Traces of powers of H for five Pauli strings on two qubits

Each site has a spin ½ with Pauli matrices X, Y, Z, and a string is a product of these. From symmetries and four moments of the spectrum, bound the lowest eigenvalue E₀ of
  (a) H = −2X₁X₂ − Z₁X₂ − 2X₁Z₂ − Y₁Z₂ + Z₁Y₂
  (b) H = −2X₁X₂ − Z₁X₂ + 2X₁Z₂ + 2Y₁Z₂ + Z₁Y₂
  (c) H = −X₁X₂ − 3Z₁X₂ − 3X₁Z₂ + 2Y₁Z₂ − 2Z₁Y₂

Bounds are rounded outwards (lower ones down, upper ones up). Percentages come from the rounded numbers as printed.

(a) Let τ be the trace divided by 4, which picks out the constant term. Then τ(H) = 0 and τ(H²) = 4 + 1 + 4 + 1 + 1 = 11. The commuting pairs give
  2(−2X₁X₂)(−Y₁Z₂) = 4Z₁Y₂
  2(−2X₁X₂)(Z₁Y₂) = −4Y₁Z₂
  2(−Z₁X₂)(−2X₁Z₂) = 4Y₁Y₂
  2(−Z₁X₂)(−Y₁Z₂) = −2X₁Y₂
  2(−2X₁Z₂)(Z₁Y₂) = 4Y₁X₂
  2(−Y₁Z₂)(Z₁Y₂) = −2X₁X₂
so H² = 11 + 4Z₁Y₂ − 4Y₁Z₂ + 4Y₁Y₂ − 2X₁Y₂ + 4Y₁X₂ − 2X₁X₂. Pairing equal strings, τ(H³) = −2·(−2) + 4 + 4 = 12 and τ(H⁴) = 11² + 4² + 4² + 4² + 2² + 4² + 2² = 193.

By Samuelson's inequality, a value taken by a fraction w of a list is within √(variance·(1/w − 1)) of its mean. With w = 1/4, E₀ ≥ −√(11·3) = −√33 ≥ −5.7446.

The same inequality holds for the spectrum of (H − 3/2)². For (H − a)², the mean is τ(H²) + a² and the variance is τ(H⁴) − τ(H²)² − 4aτ(H³) + 4a²τ(H²). Here the mean is 11 + 9/4 = 53/4 and the variance is 193 − 121 − 72 + 99 = 99. So (E₀ − 3/2)² ≤ 53/4 + √(99·3) = 53/4 + 3√33, and E₀ ≥ −4.0213.

The best mixed state proportional to (H − b)² has as its energy the lower root of τ(H²)x² − τ(H³)x − τ(H²)². From 11x² − 12x − 121 = 0, E₀ ≤ −2.8157. To do better, take the state (unnormalized, with Z = 1 on ↑):
  4|↑↑⟩ + (6 − 3i)|↑↓⟩ + 7|↓↑⟩ + (−4 + 2i)|↓↓⟩ on sites 1 and 2, with ⟨X₁X₂⟩ = 2/5, ⟨X₁Z₂⟩ = 58/65, ⟨Y₁Z₂⟩ = 0, ⟨Z₁X₂⟩ = 4/5, ⟨Z₁Y₂⟩ = −2/5
This gives ⟨H⟩ = −2·(2/5) − 4/5 − 2·(58/65) − 2/5 = −246/65 ≤ −3.7846.

Hence −4.0213 ≤ E₀ ≤ −3.7846, a gap of 6.3% of the trial energy's depth below the spectrum's mean (at 0). Numerically (uncertified) E₀ ≈ −3.7906, so the lower bound has 97% of the slack.

(b) Here τ(H²) = 4 + 1 + 4 + 4 + 1 = 14. The commuting pairs give
  2(−2X₁X₂)(2Y₁Z₂) = −8Z₁Y₂
  2(−2X₁X₂)(Z₁Y₂) = −4Y₁Z₂
  2(−Z₁X₂)(2X₁Z₂) = −4Y₁Y₂
  2(−Z₁X₂)(2Y₁Z₂) = 4X₁Y₂
  2(2X₁Z₂)(Z₁Y₂) = −4Y₁X₂
  2(2Y₁Z₂)(Z₁Y₂) = 4X₁X₂
so H² = 14 − 8Z₁Y₂ − 4Y₁Z₂ − 4Y₁Y₂ + 4X₁Y₂ − 4Y₁X₂ + 4X₁X₂. Pairing equal strings, τ(H³) = −2·4 + 2·(−4) − 8 = −24 and τ(H⁴) = 14² + 8² + 4² + 4² + 4² + 4² + 4² = 340.

With w = 1/4, E₀ ≥ −√(14·3) = −√42 ≥ −6.4808.

The same inequality holds for the spectrum of (H − 3/2)². Here the mean is 14 + 9/4 = 65/4 and the variance is 340 − 196 + 144 + 126 = 414. So (E₀ − 3/2)² ≤ 65/4 + √(414·3) = 65/4 + 3√138, and E₀ ≥ −5.6758.

From 14x² + 24x − 196 = 0, E₀ ≤ −6/7 − 19√2/7 ≤ −4.6957. To do better, take the state:
  7|↑↑⟩ + (2 − 6i)|↑↓⟩ + (−3 − 6i)|↓↑⟩ + (7 − i)|↓↓⟩ on sites 1 and 2, with ⟨X₁X₂⟩ = 79/92, ⟨X₁Z₂⟩ = −41/92, ⟨Y₁Z₂⟩ = −41/46, ⟨Z₁X₂⟩ = 29/92, ⟨Z₁Y₂⟩ = −87/92
This gives ⟨H⟩ = −2·(79/92) − 29/92 + 2·(−41/92) + 2·(−41/46) − 87/92 = −130/23 ≤ −5.6521.

Hence −5.6758 ≤ E₀ ≤ −5.6521, a gap of 0.42% of the trial energy's depth below the spectrum's mean (at 0). Numerically E₀ ≈ −5.6596, so the lower bound has 68% of the slack.

(c) Here τ(H²) = 1 + 9 + 9 + 4 + 4 = 27. The commuting pairs give
  2(−X₁X₂)(2Y₁Z₂) = −4Z₁Y₂
  2(−X₁X₂)(−2Z₁Y₂) = 4Y₁Z₂
  2(−3Z₁X₂)(−3X₁Z₂) = 18Y₁Y₂
  2(−3Z₁X₂)(2Y₁Z₂) = 12X₁Y₂
  2(−3X₁Z₂)(−2Z₁Y₂) = −12Y₁X₂
  2(2Y₁Z₂)(−2Z₁Y₂) = −8X₁X₂
so H² = 27 − 4Z₁Y₂ + 4Y₁Z₂ + 18Y₁Y₂ + 12X₁Y₂ − 12Y₁X₂ − 8X₁X₂. Pairing equal strings, τ(H³) = 8 + 2·4 − 2·(−4) = 24 and τ(H⁴) = 27² + 4² + 4² + 18² + 12² + 12² + 8² = 1437.

With w = 1/4, E₀ ≥ −√(27·3) = −9.

The same inequality holds for the spectrum of (H − 7/2)². Here the mean is 27 + 49/4 = 157/4 and the variance is 1437 − 729 − 336 + 1323 = 1695. So (E₀ − 7/2)² ≤ 157/4 + √(1695·3) = 157/4 + 3√565, and E₀ ≥ −7.0148.

From 27x² − 24x − 729 = 0, E₀ ≤ −4.7706. To do better, take the state:
  (4 + 2i)|↑↑⟩ + (3 + 4i)|↑↓⟩ + 5|↓↑⟩ + (−4 − 2i)|↓↓⟩ on sites 1 and 2, with ⟨X₁X₂⟩ = −1/9, ⟨X₁Z₂⟩ = ⟨Z₁X₂⟩ = 8/9, ⟨Y₁Z₂⟩ = −4/9, ⟨Z₁Y₂⟩ = 4/9
This gives ⟨H⟩ = 1/9 − 3·(8/9) − 3·(8/9) + 2·(−4/9) − 2·(4/9) = −7.

Hence −7.0148 ≤ E₀ ≤ −7, a gap of 0.21% of the trial energy's depth below the spectrum's mean (at 0). Numerically E₀ ≈ −7.0000, so the lower bound has all of the slack.